Weighted clusters for the compass–Γ model on the triangular lattice, K = −1, Γ = 1

Spins 1/2 with Pauli matrices σ = (X, Y, Z) sit on the infinite triangular lattice. Its 2D cell has one site (A), and A(1,0) is A shifted by (1,0) cells. Each cell's three bonds are equivalent, with K = −1: x-bond A–A(1,0); y-bond A–A(0,1); z-bond A–A(1,−1).
H = Σ K σᵞᵢσᵞⱼ + Γ Σ (σᵅᵢσᵝⱼ + σᵝᵢσᵅⱼ) counts each bond once, with Γ = 1. Here γ is the bond's own axis, and α and β are the other two. Bound the ground-state energy per site, e.

Bounds are rounded outwards (lower ones down, upper ones up). Gaps and percentages come from the printed numbers.

Let k be the mean of ⟨σᵞσᵞ⟩ over the bonds and g that of ⟨σᵅσᵝ + σᵝσᵅ⟩ over the bonds. Then e = −3k + 3g. A symmetry that permutes the bonds' axes permutes X, Y and Z with them, by a rotation that includes time reversal if the permutation is odd. One bond is diagonal in Bell states, with levels 1, 1, −3, 1. Term by term, e ≥ −3 × 3 = −9.0000.

Any state bounds e from above. These repeat a unit along the given cell vectors, perhaps with commuting or disjoint gates on top, so that interval arithmetic can evaluate them on the infinite lattice.
optimized unit | repeated by | e ≤
one unentangled spin | (1,0) (0,1) | −2 + 10⁻⁶
one spin with 3 commuting gates exp(−iθSᶻSᶻ), one a bond, in local axes | (1,0) (0,1) | −2.4111
one 16-site cluster | (3,2) (2,−4) | −2.4395
one 16-site cluster joined by three 4-site gates | (3,2) (2,−4) | −2.5669

For Anderson's cluster bound, spread one cell's total couplings, −3 for k and 3 for g, over the matching terms in a cluster, to make an operator W. Averaged over its symmetry copies, ⟨W⟩ = e in the ground state, so e ≥ λ for its lowest eigenvalue λ. The weights can be tuned, and other terms added with weights that cancel over equivalent places, since neither changes that average. These are five of 30 clusters tried with tuned weights, each the best trade-off of bound and simplicity in its size range, except IV, picked as a weaker contrast:
I, a triangle with two of its nine neighbours: A, A(1,0), A(0,1), A(1,1), A(1,−1)
II, A with its six neighbours: A, A(1,0), A(−1,0), A(0,1), A(0,−1), A(1,−1), A(−1,1)
III, a triangle with five of its nine neighbours: A, A(1,0), A(0,1), A(−1,1), A(1,1), A(1,−1), A(2,0), A(2,−1)
IV, a bond with two of its eight neighbours and four further sites: A, A(1,0), A(−1,0), A(2,0), A(−1,−1), A(2,1), A(−2,1), A(3,−1)
V, a bond with its eight neighbours: A, A(1,0), A(0,1), A(1,−1), A(−1,0), A(2,0), A(0,−1), A(1,1), A(−1,1), A(2,−1)

The table has certified lower bounds on e, with the number of free weights in brackets. The gap is from a row's best bound to the best trial state's energy, relative to that energy's magnitude, 2.5669.
cluster | sites | bonds | equal weights | tuned weights | added pair terms | added four-site terms | gap | seconds
I | 5 | 7 | −3.6713 | −3.4886 (6) | −3.1422 (39) | −3.0343 (96) | 18% | 0.7
II | 7 | 12 | −3.2338 | −3.0674 (2) | −2.8868 (10) | −2.8587 (28) | 11% | 2
III | 8 | 14 | −3.3114 | −3.0257 (14) | −2.8432 (120) | not run | 11% | 8
IV | 8 | 7 | −5.1475 | −4.9815 (4) | −4.4307 (36) | not run | 73% | 1
V | 10 | 19 | −3.1031 | −2.9155 (10) | not run | not run | 14% | 1
On III, tuned weights close 38% of the gap from −3.3114 and added pair terms 25%. The 7 sites of II beat the 8 of IV by 1.572.

Number the sites of V from 1 to 10. Each row's terms share its weight evenly.
for | terms | equal weight | mean in a ground state of that W | tuned weight
k | 1–2 | −3/19 | 0.460 | −0.34
k | 1–3, 1–4, 2–3, 2–4 | −12/19 | 0.251 | −0.95
k | 1–5, 2–6 | −6/19 | 0.471 | −0.3
k | 1–7, 1–9, 2–8, 2–10 | −12/19 | 0.330 | −0.66
k | 3–8, 3–9, 4–7, 4–10 | −12/19 | 0.572 | −0.43
k | 5–7, 5–9, 6–8, 6–10 | −12/19 | 0.449 | −0.32
g | 1–2 | 3/19 | −0.724 | 0.32
g | 1–3, 1–4, 2–3, 2–4 | 12/19 | −0.197 | 0.95
g | 1–5, 2–6 | 6/19 | −0.746 | 0.32
g | 1–7, 1–9, 2–8, 2–10 | 12/19 | −0.459 | 0.68
g | 3–8, 3–9, 4–7, 4–10 | 12/19 | −1.101 | 0.4
g | 5–7, 5–9, 6–8, 6–10 | 12/19 | −0.650 | 0.33
Equal weights let g be −1.101 on 3–8 but −0.197 on the equivalent 1–3. Tuning gives these two terms the weights 0.10 and 0.24, and both means become −0.577 in a mixture of the tuned W's lowest states. With these rounded weights, interval Cholesky factorization proves W ≥ −2.9155, so e ≥ −2.9155.

The best lower bound is the table's entry for III with added pair terms, whose certificate isn't printed. So −2.8432 ≤ e ≤ −2.5669, which is 0.5669 to 0.8432 below the unentangled state's −2. Diagonalizing 16 sites with periods (4,−4) (2,2) gives an uncertified −2.6662.
uncertified mean | optimum of cluster III | best trial state | difference × coefficient in e
k | 0.3903 | 0.3642 | 0.0783
g | −0.5574 | −0.4914 | 0.1980
The last column adds up to 0.2763, which is cluster III's gap.

Retuning cluster III, without added terms, at other values of Γ gives these bounds, beside its uncertified means:
Γ | e ≥ | k | g
0.25 | −1.7326 | 0.45 | −0.51
0.5 | −2.1406 | 0.43 | −0.57
0.75 | −2.5768 | 0.42 | −0.59
1.25 | −3.4818 | 0.40 | −0.61
1.5 | −3.9428 | 0.39 | −0.62
2 | −4.8742 | 0.38 | −0.62
Used as a trial state at another Γ, the original ground state has energy e + (3g)(Γ − 1), which can't be below that row's bound. Since e ≤ −2.5669, Γ = 2 gives g ≥ (−4.8742 + 2.5669)/3 ≥ −0.770 and Γ = 0.25 gives g ≤ (−1.7326 + 2.5669)/(−2.25) ≤ −0.370.